Frustrating spins 1 and 2 on an edge-capped square

Sites 1, 2, 5 have spin s = 1; sites 3, 4 have spin s = 2. H = Σ J Sᵢ·Sⱼ over 6 bonds:
J = 2 on 1–5, 2–5
J = 1 on 1–4, 2–3
J = x on 1–2, 3–4
As x rises from 0, bound the first point x* at which the ground state's total spin changes.

Bounds are rounded outwards (lower ones down, upper ones up), and the intercepts and slopes of the states' lines are rounded up. Percentages come from the printed bounds.

Write H = A + xB. For x ≤ 0, Lieb–Mattis applies to the sublattices {1,2} and {3,4,5}, of spins 2×1 = 2 and 2×2 + 1 = 5, so S = 3. Let E be the lowest energy with S = 3, and F that of the other 7 sectors. Certified diagonalization (<0.1 s) gives, at x = 0:
S | multiplets | energy ≥ | slope ⟨B⟩ ≤
0 | 7 | −9.068 | −4.828
1 | 19 | −9.497 | −2.947
2 | 24 | −10.004 | 0.179
3 | 23 | −10.507 | 4.497
4 | 17 | −7.643 | 4.813
5 | 10 | −4.072 | 4.964
6 | 4 | 0.999 | 5.001
The one sector left out has energy ≥ 7.999.

Split B into solvable pieces:
  S₁·S₂ ≥ −1×(1 + 1) = −2
  S₃·S₄ ≥ −2×(2 + 1) = −6
So B ≥ −2 − 6 = −8. By Weyl, F ≥ −10.004 − 8x while E's state at x = 0 gives E ≤ −10.506 + 4.497x, so x* ≥ 0.502/12.497 ≥ 0.0401.

E and F are concave, so they lie above their chords and below their states' lines ⟨A⟩ + x⟨B⟩. The spin holds while one of E's lines is under F's chords, and has changed once one of F's lines is under E's chords. A coarse scan first finds the spin changed at x = 0.5, so start there.
x = 0.5: E ≥ −8.594 with line −9.82 + 2.454x, and F ≥ −11.575 (S = 0) with line −8.966 − 5.216x.
  −10.506 + 4.497x minus F's chord is −0.502 at 0 and 3.3175 at 0.5, so x* ≥ 0.5×0.502/3.8195 ≥ 0.065.
  S = 2's line from x = 0, −10.003 + 0.179x, minus E's chord is 0.504 at 0 and −1.3195 at 0.5, so x* ≤ 0.5×0.504/1.8235 ≤ 0.139.
x = 0.1: E ≥ −10.065 with line −10.499 + 4.353x, and F ≥ −9.995 (S = 2) with line −9.994 − 0.001x.
  [0, 0.1] is safe: at worst, at 0.1, −10.063 < −9.995.
  −10.499 + 4.353x minus F's chord is −0.0687 at 0.1 and 3.2525 at 0.5, so x* ≥ 0.1 + 0.4×0.0687/3.3212 ≥ 0.108.
  −9.994 − 0.001x minus E's chord is 0.0709 at 0.1 and −1.4005 at 0.5, so x* ≤ 0.1 + 0.4×0.0709/1.4714 ≤ 0.120.
x = 0.125: E ≥ −9.9558 with line −10.494 + 4.3064x, and F ≥ −9.9954 (S = 2) with line −9.9885 − 0.0544x.
  −10.494 + 4.3064x minus F's chord is −0.06836 at 0.1 and 0.0397 at 0.125, so x* ≥ 0.1 + 0.025×0.06836/0.10806 ≥ 0.1158.
  −9.9885 − 0.0544x minus E's chord is 0.07106 at 0.1 and −0.0395 at 0.125, so x* ≤ 0.1 + 0.025×0.07106/0.11056 ≤ 0.1161.

So 0.1158 ≤ x* ≤ 0.1161. The width is 0.26% of the lower end, and Weyl's bound reached 35% of that end. To first order in x, S = 2 would cross at (−10.004 + 10.507)/(4.497 − 0.179) ≈ 0.116. Classical spins start to cant near 0.117. Further diagonalization finds a ground state with S = 2 at x = 0.117; S = 0 at x = 0.5, 1, 1.5, 2 and 3; S = 1 at x = 5 and 10.